What an optimal T2′ certificate looks like

Example 1: ZnF₃⁻ with its Zn–F2, Zn–F3 and Zn–F4 bonds stretched to 2.60 Å (singlet), in the valence orbitals of 6-31G

ZnF₃⁻, trigonal planar at the metal, with its Zn–F2, Zn–F3 and Zn–F4 bonds stretched from 1.82 to 2.60 Å. Its nuclei are fixed at these points, in Å:
Zn 0 0 0
F2 0 0 2.6
F3 2.252 0 −1.3
F4 −2.252 0 −1.3
We keep 34 electrons in 21 delocalized RHF/6-31G valence orbitals, freeze 24 core electrons and leave out everything beyond the span of the intrinsic atomic orbitals (built on a minimal ANO-RCC basis, with the valence p shell on Zn). They are named by their main parts. Filled in Hartree–Fock: 1 = σ(Zn–F2) + σ(Zn–F3) + σ(Zn–F4) + s(F2) + s(F3) + s(F4), 2 = σ(Zn–F2) + s(F2) − s(F3) − s(F4), 3 = σ(Zn–F3) − σ(Zn–F4) + s(F3) − s(F4), 4 = d(Zn), 5 = dxy(Zn), 6 = dyz(Zn), 7 = d′(Zn), 8 = dxz(Zn), 9 = py(F2) + py(F3) + py(F4), 10 = px(F2) + p(F3) + p(F4), 11 = p(F3) − p(F4), 12 = py(F2) − py(F3) − py(F4), 13 = py(F3) − py(F4), 14 = px(F2) − p(F3) − p(F4), 15 = σ(Zn–F2) + σ(Zn–F3) + σ(Zn–F4) − s(F2) − s(F3) − s(F4), 16 = σ(Zn–F2) − σ(Zn–F3) − σ(Zn–F4) − s(F2), 17 = σ(Zn–F3) − σ(Zn–F4) − s(F3) + s(F4). Empty: 18 = s(Zn), 19 = py(Zn), 20 = px(Zn), 21 = pz(Zn).

H is the Hamiltonian in these orbitals, defined by its integrals rounded to doubles, and E₀ is its lowest singlet energy, in this finite basis and not the continuum. Energies are in millihartree, measured from the Hartree–Fock energy, rounded to −2075.67709 hartree. Hartree–Fock means the solution that our iterations reach, which need not be the lowest. Bounds are proved, rounding errors included, and other numbers are only computed. The bounds are rounded outwards, and the windows between them come from the printed numbers. A solve can stop short of its optimum, usually by under 0.1 millihartree, so two solves of the same program can differ slightly.

A lower bound L comes from a semidefinite program that writes H − L as a sum of squares, plus terms that vanish at this electron number and spin. The P, Q and G conditions supply the squares O†O in which O is a sum of terms a_p a_q (P), of terms a†_p a†_q (Q), or of terms a†_p a_q and a constant (G). The T2′ condition supplies (C + u)†(C + u) + (C + v)(C + v)†, whose three-body parts cancel. Here C is a sum of cubic terms a†_p a_q a_r, and u and v are sums of single annihilators. We use the doublet part of T2′, in which C has spin ½ and is a sum of terms E_pq a_r, where E_pq = a†_p↑ a_q↑ + a†_p↓ a_q↓. The dual program minimizes the energy over one- and two-electron density matrices that give the vanishing terms a zero mean and no allowed square a negative one. No real state need have these relaxed density matrices. A square's mean is a quadratic form in its coefficients, so each condition says that this form's matrix has no negative eigenvalue. To write it, we normal-order the terms with respect to Hartree–Fock, and count distinct products of spin-orbital operators as orthonormal.

An upper bound comes from a trial state, for which we try two or more choices of orbitals and starting point, suggested by a rough solve with T2′, and keep the most promising. Apart from the bound, we compute the state's second-order perturbation correction, from a random sample of its terms if there are too many to sum. After the rough solve, each solve starts near the trial state's density matrices or from an earlier solution, so a relaxed value that hardly affects the lower bound can stay too close to the trial state's.

A selected-CI trial state of about 200,000 determinants in natural orbitals gives E₀ ≤ −46.22, and second-order perturbation theory would lower its energy by less than 0.01. P, Q and G give E₀ ≥ −51.67, so the window between the bounds is 5.45 wide. Adding T2′ gives E₀ ≥ −46.44, a window of 0.22.

Where the energy is. The pair energy of two occupied orbitals is the mean of the terms of H that move an electron from each into the empty orbitals.
pair (a selection) | in the trial state | relaxed, with P, Q and G | relaxed, with T2′ too
9,15 | −0.8 | −0.8 | −0.8
10,16 | −0.5 | −0.6 | −0.5
11,17 | −0.5 | −0.6 | −0.5
13,17 | −1.4 | −1.7 | −1.5
14,16 | −0.5 | −0.7 | −0.5
14,17 | −0.5 | −0.7 | −0.5
15,15 | −5.0 | −6.0 | −5.0
15,16 | −4.6 | −4.5 | −4.6
16,17 | −2.7 | −3.4 | −2.7
17,17 | −6.0 | −6.4 | −6.0

Where the slack is. The certificate isn't unique, since a conserved quantity such as N̂ times an annihilator can be moved between C and u and v. We move all of those out of C, which makes its coefficients traceless. A block's weight is the sum of its squared coefficients, its rank counts its orthogonal squares that weigh over 1 millihartree, and its slack is the mean of its squares in the trial state. The slacks add up to the window, apart from rounding. A spin multiplet of squares counts once in the rank, and in full in the weight. With T2′, the ranks can depend on how many squares our solver starts with, and need not be what the optimum requires. With P, Q and G alone:
block | rank | weight | slack
singlet P | 5 | 280 | 0.39
triplet P | 2 | 23 | 0.01
singlet Q | 152 | 35000 | 0.42
triplet Q | 134 | 56000 | 0.56
singlet G | 55 | 7500 | 2.98
triplet G | 37 | 4400 | 1.07
With T2′:
block | rank | weight | slack
singlet P | 1 | 24 | 0.00
triplet P | 0 | under 1 | 0.00
singlet Q | 91 | 28000 | 0.01
triplet Q | 59 | 39000 | 0.01
singlet G | 7 | 250 | 0.00
triplet G | 13 | 480 | 0.00
T2′ | 26 | 13000 | 0.19

Dressed annihilators. The Hartree–Fock state is annihilated by a_s if s is empty and by a†_s if s is filled. So call a_s the leading term of s, in u if s is empty and in v if it is filled. Let Z be the Gram matrix of the T2′ squares' coefficients, shared equally between the two spins, and let W be its block on the leading terms. Column s of Z W⁻¹ defines a square τ_s with the coefficient 1 on the leading term of s and 0 on the other leading terms. Here W is nearly singular, so in forming the τ_s we don't count the leading term of 9. With no repulsion, W could be f − μ on the empty orbitals and μ − f on the filled ones, for the Fock matrix f and a Fermi level μ. The table compares them. It then gives, in thousandths, the trial state's mean of the leading term's square alone (n_s or 1 − n_s, for one spin), its mean of τ_s, and the mean of τ_s at the relaxed density matrices of P, Q and G, where a negative value is a violation. We start the solver with each W_ss near |f_ss − μ|. We stop it once the bound has settled, so a W_ss that hardly affects the bound can still be well off its optimal value.
orbital | f_ss | W_ss | leading term alone | τ_s | τ_s, relaxed
1 | −1202 | 786 | 0.4 | 0.00 | 0.0
2 | −1201 | 808 | 0.4 | 0.00 | 0.0
3 | −1201 | 807 | 0.4 | 0.00 | 0.0
4 | −757 | 343 | 0.1 | 0.00 | 0.1
5 | −756 | 355 | 0.1 | 0.00 | 0.1
6 | −756 | 354 | 0.1 | 0.00 | 0.1
7 | −750 | 343 | 0.1 | 0.00 | 0.1
8 | −750 | 344 | 0.1 | 0.00 | 0.1
9 | −315 | 19 | 2.3 | – | –
10 | −314 | 19 | 1.4 | 0.14 | −0.5
11 | −314 | 19 | 1.4 | 0.15 | −0.6
12 | −311 | 14 | 1.9 | 0.03 | 0.7
13 | −311 | 14 | 1.9 | 0.03 | 0.7
14 | −311 | 16 | 1.0 | 0.03 | 0.7
15 | −310 | 58 | 27.8 | 0.15 | −5.6
16 | −280 | 30 | 20.6 | 0.23 | −3.2
17 | −280 | 30 | 20.6 | 0.23 | −3.2
18 | 120 | 88 | 49.0 | 0.23 | 2.5
19 | 204 | 170 | 6.9 | 0.04 | −3.2
20 | 310 | 261 | 12.5 | 0.06 | −4.5
21 | 310 | 261 | 12.5 | 0.06 | −4.5

Double excitations. If the state has the amplitude t on the excitation i↑ j↓ → a↑ b↓, then to first order τ_a needs the term −t E_bj a_i and τ_i the term t E_jb a_a, in order to vanish on it. First-order perturbation theory with the diagonal of f gives t = −(ai|bj)/Δ, where Δ = f_aa + f_bb − f_ii − f_jj. The trial state's counterpart is ⟨a†_a↑ a†_b↓ a_j↓ a_i↑⟩.
i,j → a,b (a selection) | (ai|bj) | Δ | first-order t | trial state | coefficient in τ_a | in τ_i
15,9 → 18,19 | 16 | 949 | −0.017 | −0.017 | 0.014 | −0.019
15,11 → 18,21 | 13 | 1054 | −0.012 | −0.013 | 0.010 | −0.016
15,15 → 18,18 | 53 | 860 | −0.062 | −0.071 | 0.062 | −0.087
15,15 → 19,19 | 11 | 1028 | −0.011 | −0.019 | 0.022 | −0.013
15,15 → 21,21 | 20 | 1240 | −0.016 | −0.025 | 0.018 | −0.021
15,16 → 21,21 | 9 | 1210 | −0.007 | −0.012 | 0.004 | −0.011
15,17 → 20,21 | −9 | 1210 | 0.007 | 0.012 | −0.004 | 0.011
16,12 → 18,19 | 15 | 915 | −0.016 | −0.021 | 0.016 | −0.024
16,15 → 18,21 | 24 | 1020 | −0.024 | −0.033 | 0.028 | −0.025
16,15 → 21,18 | 29 | 1020 | −0.028 | −0.042 | 0.026 | −0.036
16,17 → 18,20 | −20 | 990 | 0.020 | 0.029 | −0.025 | 0.030
16,17 → 20,21 | 9 | 1180 | −0.008 | −0.013 | 0.008 | −0.011
17,17 → 18,18 | 48 | 800 | −0.060 | −0.082 | 0.056 | −0.092
17,17 → 20,20 | 27 | 1180 | −0.023 | −0.031 | 0.022 | −0.025

Other terms. These are the largest coefficients of E_pq a_r in some of the τ_s. Before each we give the integral (sr|pq), to which its product with a†_s contributes.

τ_12:
p,q,r | (sr|pq) | coefficient
6,16,16 | 0 | −0.09
3,13,15 | 2 | 0.09
3,15,13 | 8 | 0.09
2,12,15 | −2 | −0.08
2,15,12 | −7 | −0.08
2,1,19 | −39 | 0.08
11,1,19 | 0 | 0.08
9,12,19 | −39 | 0.07

τ_14:
p,q,r | (sr|pq) | coefficient
3,16,16 | 1 | −0.08
3,15,2 | 0 | −0.08
2,17,15 | 0 | 0.08
2,17,16 | 1 | −0.07
7,15,17 | −1 | −0.07
2,15,17 | 2 | 0.07
8,15,16 | −1 | −0.07
2,16,17 | 1 | −0.07

τ_18:
p,q,r | (sr|pq) | coefficient
6,6,15 | 90 | 0.32
5,5,15 | 90 | 0.31
4,4,15 | 90 | 0.31
7,7,15 | 89 | 0.31
8,8,15 | 89 | 0.31
2,1,16 | −105 | −0.28
3,1,17 | −95 | −0.26
1,2,16 | −105 | −0.25

τ_20:
p,q,r | (sr|pq) | coefficient
13,9,18 | 66 | 0.12
14,11,18 | −66 | −0.12
11,14,18 | −66 | −0.11
17,15,18 | 67 | 0.11
15,17,18 | 67 | 0.11
9,13,18 | 66 | 0.09
13,12,18 | −47 | −0.09
12,13,18 | −47 | −0.09

How the squares rebuild H. The term a†_s↑ a†_p↓ a_q↓ a_r↑ has the coefficient (sr|pq) in H. The T2′ squares supply it through products of a cubic term with a single operator from u or v, which can carry any of the four indices, and through products of two cubic terms. Up to rounding, the parts in each row add up to the integral.
integral (a selection) | value | single s | single r | single p | single q | two cubic terms | P | Q and G
(1,2|1,2) | 276 | 14 | 16 | 14 | 16 | 58 | 0 | 159
(1,2|9,12) | 251 | 8 | 7 | 2 | 0 | 47 | 0 | 187
(1,2|16,18) | −105 | −10 | −3 | −8 | −22 | −5 | 0 | −57
(1,2|18,21) | 73 | 3 | 1 | 11 | 23 | 17 | 0 | 19
(1,3|17,18) | −95 | −9 | −2 | −8 | −21 | −5 | 0 | −50
(15,16|18,21) | 67 | 6 | 0 | 10 | 29 | 13 | 0 | 9
(18,19|18,19) | 50 | 0 | 21 | 0 | 21 | 5 | 2 | 0
(18,20|18,20) | 57 | 3 | 20 | 3 | 20 | 8 | 2 | 2

Example 2: CoH₂F₃²⁻ (singlet), in the valence orbitals of 6-31G

The definitions and methods carry over from above, with every symbol now referring to this example.

CoH₂F₃²⁻, trigonal bipyramidal at the metal. Its nuclei are fixed at these points, in Å:
Co 0 0 0
H2 0 1.55 0
H3 0 −1.55 0
F4 0 0 1.88
F5 1.628 0 −0.94
F6 −1.628 0 −0.94
We keep 34 electrons in 20 localized RHF/6-31G valence orbitals, freeze 24 core electrons and leave out everything beyond the span of the intrinsic atomic orbitals (built on a minimal ANO-RCC basis, with no 4p shell on Co). Filled in Hartree–Fock: 1 = d(Co), 2 = dxy(Co), 3 = dyz(Co), 4 = σ(Co–H2), 5 = σ(Co–H3), 6 = s(F4), 7 = pz(F4), 8 = py(F4), 9 = px(F4), 10 = s(F5), 11 = p(F5), 12 = py(F5), 13 = p′(F5), 14 = s(F6), 15 = p(F6), 16 = py(F6), 17 = p′(F6). Empty: 18 = dxz(Co), 19 = sd(Co), 20 = σ*(H2–Co–H3).

Energies are in millihartree, measured from the Hartree–Fock energy, rounded to −1680.40928 hartree.

A selected-CI trial state of about 20,000 determinants in natural orbitals gives E₀ ≤ −50.6, and second-order perturbation theory would lower its energy by 0.01. P, Q and G give E₀ ≥ −66.1, so the window between the bounds is 15.5 wide. Adding T2′ gives E₀ ≥ −51.5, a window of 0.9.

Where the energy is.
pair (a selection) | in the trial state | relaxed, with P, Q and G | relaxed, with T2′ too
1,1: d(Co), d(Co) | −5.0 | −5.7 | −4.8
2,2: dxy(Co), dxy(Co) | −4.3 | −6.1 | −4.5
2,3: dxy(Co), dyz(Co) | −0.5 | −2.1 | −0.5
3,3: dyz(Co), dyz(Co) | −4.2 | −6.0 | −4.5
4,5: σ(Co–H2), σ(Co–H3) | −2.7 | −2.4 | −2.7
4,7: σ(Co–H2), pz(F4) | −0.5 | −0.6 | −0.5
4,15: σ(Co–H2), p(F6) | −1.4 | −1.6 | −1.4
5,5: σ(Co–H3), σ(Co–H3) | −7.8 | −9.7 | −7.8
7,7: pz(F4), pz(F4) | −0.5 | −0.6 | −0.5
7,9: pz(F4), px(F4) | −0.6 | −0.7 | −0.6
11,11: p(F5), p(F5) | −1.4 | −1.8 | −1.4
14,15: s(F6), p(F6) | −0.4 | −0.5 | −0.4

Where the slack is. With P, Q and G alone:
block | rank | weight | slack
singlet P | 3 | 360 | 0.99
triplet P | 0 | under 1 | 0.00
singlet Q | 157 | 39000 | 2.84
triplet Q | 136 | 56000 | 2.36
singlet G | 47 | 9100 | 5.92
triplet G | 36 | 5700 | 3.35
With T2′:
block | rank | weight | slack
singlet P | 0 | under 1 | 0.00
triplet P | 0 | under 1 | 0.00
singlet Q | 99 | 26000 | 0.02
triplet Q | 84 | 33000 | 0.02
singlet G | 12 | 800 | 0.00
triplet G | 8 | 140 | 0.00
T2′ | 27 | 14000 | 0.75

Dressed annihilators. Here W is nearly singular, so in forming the τ_s we don't count the leading terms of 1, 18 and 19.
orbital | f_ss | W_ss | leading term alone | τ_s | τ_s, relaxed
1 d(Co) | −313 | 38 | 39.3 | – | –
2 dxy(Co) | −289 | 39 | 14.0 | 0.96 | −10.2
3 dyz(Co) | −289 | 39 | 13.7 | 0.96 | −11.3
4 σ(Co–H2) | −33 | 70 | 13.1 | 0.33 | −0.3
5 σ(Co–H3) | −33 | 70 | 13.0 | 0.34 | −0.4
6 s(F4) | −1040 | 1015 | 0.4 | 0.00 | 0.0
7 pz(F4) | −163 | 202 | 2.8 | 0.06 | −0.4
8 py(F4) | −145 | 174 | 0.2 | 0.01 | 0.0
9 px(F4) | −143 | 136 | 1.0 | 0.02 | 0.1
10 s(F5) | −1043 | 950 | 0.3 | 0.00 | 0.0
11 p(F5) | −165 | 197 | 4.0 | 0.07 | −0.7
12 py(F5) | −145 | 169 | 0.2 | 0.02 | 0.0
13 p′(F5) | −143 | 149 | 0.7 | 0.02 | −0.1
14 s(F6) | −1043 | 956 | 0.3 | 0.00 | 0.0
15 p(F6) | −165 | 198 | 4.0 | 0.07 | −0.7
16 py(F6) | −145 | 167 | 0.2 | 0.02 | 0.0
17 p′(F6) | −143 | 149 | 0.7 | 0.02 | −0.1
18 dxz(Co) | 593 | 11 | 69.5 | – | –
19 sd(Co) | 628 | 158 | 15.0 | – | –
20 σ*(H2–Co–H3) | 787 | 330 | 23.3 | 0.14 | −5.5

Off the diagonal:
orbitals (a selection) | f_st | W_st
1,6 (occupied) | −67 | 77
4,5 (occupied) | −62 | 40
1,7 (occupied) | 56 | −49
1,14 (occupied) | 34 | −38
19,20 (empty) | −121 | −140

Double excitations.
i,j → a,b (a selection) | (ai|bj) | Δ | first-order t | trial state | coefficient in τ_a | in τ_i
1,1 → 18,18: d(Co), d(Co) → dxz(Co), dxz(Co) | 20 | 1812 | −0.011 | −0.174 | – | –
1,1 → 19,19: d(Co), d(Co) → sd(Co), sd(Co) | 16 | 1882 | −0.009 | −0.022 | – | –
1,1 → 20,19: d(Co), d(Co) → σ*(H2–Co–H3), sd(Co) | 14 | 2041 | −0.007 | −0.021 | 0.008 | –
1,1 → 20,20: d(Co), d(Co) → σ*(H2–Co–H3), σ*(H2–Co–H3) | 22 | 2200 | −0.010 | −0.023 | 0.017 | –
1,7 → 18,18: d(Co), pz(F4) → dxz(Co), dxz(Co) | 1 | 1662 | −0.001 | −0.031 | – | –
1,13 → 18,18: d(Co), p′(F5) → dxz(Co), dxz(Co) | 1 | 1642 | −0.001 | −0.019 | – | –
2,2 → 18,18: dxy(Co), dxy(Co) → dxz(Co), dxz(Co) | 36 | 1764 | −0.020 | −0.100 | – | −0.191
2,2 → 19,19: dxy(Co), dxy(Co) → sd(Co), sd(Co) | 10 | 1834 | −0.005 | −0.016 | – | −0.032
2,2 → 20,20: dxy(Co), dxy(Co) → σ*(H2–Co–H3), σ*(H2–Co–H3) | 14 | 2152 | −0.007 | −0.017 | 0.011 | −0.031
3,3 → 18,18: dyz(Co), dyz(Co) → dxz(Co), dxz(Co) | 36 | 1764 | −0.020 | −0.099 | – | −0.190
3,3 → 19,19: dyz(Co), dyz(Co) → sd(Co), sd(Co) | 10 | 1834 | −0.005 | −0.016 | – | −0.032
3,3 → 20,20: dyz(Co), dyz(Co) → σ*(H2–Co–H3), σ*(H2–Co–H3) | 14 | 2152 | −0.007 | −0.017 | 0.011 | −0.031
4,4 → 20,19: σ(Co–H2), σ(Co–H2) → σ*(H2–Co–H3), sd(Co) | 15 | 1481 | −0.010 | −0.021 | 0.006 | −0.014
4,4 → 20,20: σ(Co–H2), σ(Co–H2) → σ*(H2–Co–H3), σ*(H2–Co–H3) | 93 | 1640 | −0.057 | −0.075 | 0.062 | −0.087
4,5 → 19,19: σ(Co–H2), σ(Co–H3) → sd(Co), sd(Co) | 11 | 1322 | −0.008 | −0.022 | – | −0.017
4,5 → 20,19: σ(Co–H2), σ(Co–H3) → σ*(H2–Co–H3), sd(Co) | 17 | 1481 | −0.011 | −0.025 | 0.009 | −0.024
7,7 → 19,19: pz(F4), pz(F4) → sd(Co), sd(Co) | 25 | 1582 | −0.016 | −0.017 | – | −0.018
11,11 → 19,19: p(F5), p(F5) → sd(Co), sd(Co) | 25 | 1586 | −0.016 | −0.017 | – | −0.017

Other terms.

τ_7, led by pz(F4):
p,q,r | (sr|pq) | coefficient
6,6,7: s(F4), s(F4), pz(F4) | 810 | −0.08
9,18,7: px(F4), dxz(Co), pz(F4) | −53 | 0.07
6,6,6: s(F4), s(F4), s(F4) | −2 | 0.07
3,3,7: dyz(Co), dyz(Co), pz(F4) | 309 | 0.06
6,19,6: s(F4), sd(Co), s(F4) | 25 | −0.06
2,2,7: dxy(Co), dxy(Co), pz(F4) | 297 | 0.06
3,3,20: dyz(Co), dyz(Co), σ*(H2–Co–H3) | −34 | 0.06
1,1,7: d(Co), d(Co), pz(F4) | 309 | 0.06

τ_15, led by p(F6):
p,q,r | (sr|pq) | coefficient
14,14,15: s(F6), s(F6), p(F6) | 801 | −0.13
14,14,19: s(F6), s(F6), sd(Co) | −86 | 0.10
14,14,14: s(F6), s(F6), s(F6) | 0 | −0.10
14,14,18: s(F6), s(F6), dxz(Co) | −71 | 0.09
2,2,15: dxy(Co), dxy(Co), p(F6) | 314 | 0.08
3,3,15: dyz(Co), dyz(Co), p(F6) | 309 | 0.08
18,18,18: dxz(Co), dxz(Co), dxz(Co) | 72 | −0.08
1,1,15: d(Co), d(Co), p(F6) | 319 | 0.07

τ_17, led by p′(F6):
p,q,r | (sr|pq) | coefficient
15,19,17: p(F6), sd(Co), p′(F6) | −77 | 0.05
14,19,17: s(F6), sd(Co), p′(F6) | −64 | 0.04
17,18,17: p′(F6), dxz(Co), p′(F6) | −33 | 0.04
13,11,11: p′(F5), p(F5), p(F5) | 0 | 0.03
1,1,1: d(Co), d(Co), d(Co) | −20 | −0.03
14,14,19: s(F6), s(F6), sd(Co) | 1 | 0.03
15,18,17: p(F6), dxz(Co), p′(F6) | −65 | 0.03
18,18,18: dxz(Co), dxz(Co), dxz(Co) | 24 | −0.03

τ_20, led by σ*(H2–Co–H3):
p,q,r | (sr|pq) | coefficient
4,4,4: σ(Co–H2), σ(Co–H2), σ(Co–H2) | 80 | 0.16
5,5,5: σ(Co–H3), σ(Co–H3), σ(Co–H3) | 80 | 0.16
9,9,19: px(F4), px(F4), sd(Co) | 12 | −0.12
3,3,5: dyz(Co), dyz(Co), σ(Co–H3) | −143 | −0.10
1,1,5: d(Co), d(Co), σ(Co–H3) | −140 | −0.10
2,2,5: dxy(Co), dxy(Co), σ(Co–H3) | −143 | −0.10
3,3,4: dyz(Co), dyz(Co), σ(Co–H2) | −143 | −0.10
1,1,4: d(Co), d(Co), σ(Co–H2) | −140 | −0.10

How the squares rebuild H.
integral (a selection) | value | single s | single r | single p | single q | two cubic terms | P | Q and G
(2,18|2,18) | 36 | 7 | 2 | 7 | 2 | 17 | 0 | 2
(4,5|19,20) | 22 | 7 | 4 | −1 | 9 | 4 | 0 | −1
(4,20|4,20) | 93 | 4 | 23 | 4 | 23 | 13 | 0 | 26
(5,19|20,19) | −30 | −6 | −6 | −4 | −2 | −13 | 0 | 1
(5,20|19,20) | −52 | −10 | −13 | −3 | −13 | −13 | 0 | 0
(6,7|6,19) | 25 | 8 | 0 | 2 | 3 | −1 | 0 | 13
(6,8|6,8) | 170 | 27 | 2 | 27 | 2 | 2 | 0 | 111
(10,13|10,13) | 167 | 13 | 2 | 13 | 2 | 2 | 0 | 134
(14,15|14,19) | −24 | −10 | 0 | −3 | −2 | 0 | 0 | −9
(19,20|19,20) | 77 | 10 | 12 | 10 | 12 | 32 | 0 | 1

Example 3: the molecule C₃H₂N₂ (SMILES N#CC1=NC1), in the valence orbitals of 6-31G

The definitions and methods carry over from above, with every symbol now referring to this example.

The molecule C₃H₂N₂ (SMILES N#CC1=NC1, with its heavy atoms numbered from the left). Its nuclei are fixed at these points, in Å:
N1 0.117 2.288 0
C2 0.001 1.146 0
C3 −0.106 −0.228 0
N4 −0.849 −1.247 0
C5 0.608 −1.509 0
H6 1.051 −1.871 0.918
H7 1.051 −1.871 −0.918
We keep 24 electrons in 22 delocalized RHF/6-31G valence orbitals, freeze 10 core electrons and leave out everything beyond the span of the intrinsic atomic orbitals (built on a minimal ANO-RCC basis). They are named by their main parts. Filled in Hartree–Fock: 1 = σ(C3–N4) + σ(C3–C5) + σ(N4–C5), 2 = σ(N1–C2), 3 = σ(C2–C3), 4 = σ(C3–N4) − σ(C3–C5) + sp(N4) − σ(C5–H6) − σ(C5–H7), 5 = σ(C3–C5) − sp(N4) − σ(C5–H6) − σ(C5–H7), 6 = πz(C3–N4) + σ(C5–H6) − σ(C5–H7), 7 = sp(N1) − π(N1–C2) + σ(C3–N4) − sp(N4) − σ(N4–C5) + σ(C5–H6) + σ(C5–H7), 8 = sp(N1), 9 = πz(N1–C2) + πz(C3–N4), 10 = π(N1–C2) − σ(N4–C5), 11 = π(N1–C2) − σ(C3–C5) − sp(N4) + σ(N4–C5), 12 = πz(N1–C2) − πz(C3–N4). Empty: 13 = πz*(N1–C2) − πz*(C3–N4), 14 = π*(N1–C2) − σ*(C3–C5), 15 = πz*(N1–C2) + πz*(C3–N4), 16 = π*(N1–C2) + σ*(C3–C5) − σ*(N4–C5), 17 = σ*(N1–C2) − σ*(C2–C3) + σ*(C3–N4) + σ*(C3–C5) + σ*(N4–C5) − σ*(C5–H6) − σ*(C5–H7), 18 = σ*(N1–C2) − π*(N1–C2) − σ*(C2–C3) + σ*(C3–N4) − σ*(C3–C5) + σ*(C5–H6) + σ*(C5–H7), 19 = π*(N1–C2) − σ*(C3–N4) + σ*(C3–C5) + σ*(N4–C5) + σ*(C5–H6) + σ*(C5–H7), 20 = σ*(C5–H6) − σ*(C5–H7), 21 = σ*(N1–C2) − σ*(C2–C3) − σ*(C3–N4), 22 = σ*(N1–C2) + σ*(C2–C3).

Energies are in millihartree, measured from the Hartree–Fock energy, rounded to −223.42973 hartree.

A selected-CI trial state of about 2 million determinants in localized orbitals gives E₀ ≤ −353.6, and second-order perturbation theory would lower its energy by 0.85. P, Q and G give E₀ ≥ −465.8, so the window between the bounds is 112.2 wide. Adding T2′ gives E₀ ≥ −359.3, a window of 5.7.

Where the energy is.
pair (a selection) | in the trial state | relaxed, with P, Q and G | relaxed, with T2′ too
3,3 | −8.0 | −12.9 | −8.2
6,12 | −11.3 | −11.9 | −11.3
7,12 | −9.6 | −11.5 | −9.8
9,9 | −11.5 | −12.8 | −11.6
9,10 | −16.7 | −19.8 | −17.1
9,12 | −11.5 | −13.2 | −11.5
10,10 | −12.2 | −13.2 | −12.3
10,11 | −9.3 | −10.7 | −9.5
11,12 | −6.6 | −11.6 | −7.1
12,12 | −16.6 | −19.9 | −16.9

Where the slack is. With P, Q and G alone:
block | rank | weight | slack
singlet P | 37 | 1400 | 4.40
triplet P | 12 | 2400 | 4.44
singlet Q | 62 | 4300 | 10.97
triplet Q | 26 | 3400 | 6.82
singlet G | 127 | 24000 | 65.99
triplet G | 68 | 7800 | 19.47
With T2′:
block | rank | weight | slack
singlet P | 4 | 440 | 0.04
triplet P | 0 | under 1 | 0.00
singlet Q | 14 | 1800 | 0.11
triplet Q | 1 | 1.3 | 0.00
singlet G | 10 | 2300 | 1.20
triplet G | 3 | 63 | 0.00
T2′ | 23 | 23000 | 4.24

Dressed annihilators.
orbital | f_ss | W_ss | leading term alone | τ_s | τ_s, relaxed
1 | −1398 | 943 | 7.0 | 0.09 | −4.1
2 | −1294 | 848 | 6.4 | 0.08 | −2.7
3 | −973 | 560 | 10.2 | 0.22 | −9.0
4 | −919 | 528 | 9.6 | 0.15 | −6.3
5 | −702 | 313 | 10.7 | 0.27 | −7.4
6 | −691 | 334 | 16.8 | 0.22 | −6.6
7 | −619 | 245 | 17.0 | 0.36 | −6.2
8 | −595 | 186 | 8.7 | 0.46 | −1.9
9 | −550 | 210 | 28.7 | 0.52 | −5.9
10 | −527 | 178 | 29.8 | 0.49 | −4.3
11 | −435 | 80 | 24.0 | 0.81 | −4.7
12 | −435 | 122 | 46.6 | 0.82 | −12.9
13 | 97 | 91 | 55.7 | 1.18 | 4.2
14 | 204 | 189 | 38.4 | 0.73 | −12.2
15 | 361 | 307 | 28.6 | 0.51 | −13.6
16 | 385 | 326 | 23.7 | 0.39 | −12.0
17 | 490 | 422 | 16.6 | 0.30 | −11.7
18 | 546 | 501 | 13.1 | 0.18 | −8.3
19 | 621 | 537 | 12.5 | 0.19 | −5.9
20 | 664 | 615 | 10.6 | 0.12 | −5.5
21 | 905 | 791 | 10.1 | 0.14 | −5.9
22 | 1309 | 1170 | 6.0 | 0.08 | −3.0

Double excitations.
i,j → a,b (a selection) | (ai|bj) | Δ | first-order t | trial state | coefficient in τ_a | in τ_i
6,6 → 20,20 | 81 | 2710 | −0.030 | −0.040 | 0.031 | −0.034
6,12 → 13,15 | 38 | 1584 | −0.024 | −0.033 | 0.032 | −0.028
9,9 → 13,13 | 61 | 1294 | −0.047 | −0.048 | 0.041 | −0.058
9,9 → 13,15 | 46 | 1558 | −0.030 | −0.035 | 0.030 | −0.035
9,9 → 15,15 | 76 | 1822 | −0.042 | −0.056 | 0.050 | −0.047
9,10 → 15,14 | 60 | 1642 | −0.037 | −0.038 | 0.034 | −0.037
9,12 → 13,15 | 54 | 1443 | −0.037 | −0.052 | 0.048 | −0.045
10,9 → 14,13 | 54 | 1378 | −0.039 | −0.036 | 0.033 | −0.044
10,10 → 14,14 | 95 | 1462 | −0.065 | −0.080 | 0.067 | −0.087
11,10 → 14,14 | 37 | 1370 | −0.027 | −0.037 | 0.031 | −0.039
11,11 → 14,14 | 42 | 1278 | −0.033 | −0.044 | 0.046 | −0.051
11,11 → 16,16 | 67 | 1640 | −0.041 | −0.055 | 0.057 | −0.050
12,6 → 13,13 | −44 | 1320 | 0.033 | 0.045 | −0.039 | 0.047
12,9 → 13,15 | 36 | 1443 | −0.025 | −0.037 | 0.035 | −0.035
12,12 → 13,13 | 93 | 1064 | −0.087 | −0.129 | 0.127 | −0.134
12,12 → 15,15 | 59 | 1592 | −0.037 | −0.037 | 0.044 | −0.029

Other terms.

τ_15:
p,q,r | (sr|pq) | coefficient
2,2,13 | 159 | 0.11
15,13,13 | 138 | 0.10
8,8,13 | 121 | 0.09
1,1,13 | −146 | −0.08
12,9,13 | 97 | 0.07
9,12,13 | 97 | 0.07
9,9,13 | 77 | 0.06
22,21,13 | 94 | 0.06

τ_16:
p,q,r | (sr|pq) | coefficient
20,20,11 | 65 | 0.10
6,12,11 | 45 | 0.06
5,11,11 | −39 | −0.06
1,4,11 | −42 | −0.06
18,19,11 | 47 | 0.06
16,11,11 | 67 | 0.06
4,5,11 | 41 | 0.06
6,6,11 | 28 | 0.06

How the squares rebuild H.
integral (a selection) | value | single s | single r | single p | single q | two cubic terms | P | Q and G
(5,11|5,11) | 92 | 11 | 3 | 11 | 3 | 15 | 0 | 49
(7,8|7,8) | 95 | 7 | 7 | 7 | 7 | 28 | 0 | 40
(7,8|12,13) | 55 | 5 | 2 | 12 | 10 | 16 | 0 | 10
(7,8|13,15) | 88 | 8 | 5 | 5 | 20 | 42 | 0 | 7
(9,12|13,15) | 97 | 18 | 3 | 4 | 25 | 40 | 0 | 7
(10,14|10,14) | 95 | 17 | 13 | 17 | 13 | 1 | 0 | 33
(12,13|12,13) | 93 | 17 | 12 | 17 | 12 | 8 | 1 | 26
(12,13|15,13) | 63 | 16 | 8 | 6 | 2 | 19 | 0 | 11
(12,13|16,17) | 55 | 11 | 8 | 1 | 8 | 17 | 0 | 10
(13,15|13,15) | 138 | 3 | 33 | 3 | 33 | 50 | 3 | 11
(18,19|18,19) | 99 | 0 | 15 | 0 | 15 | 28 | 36 | 6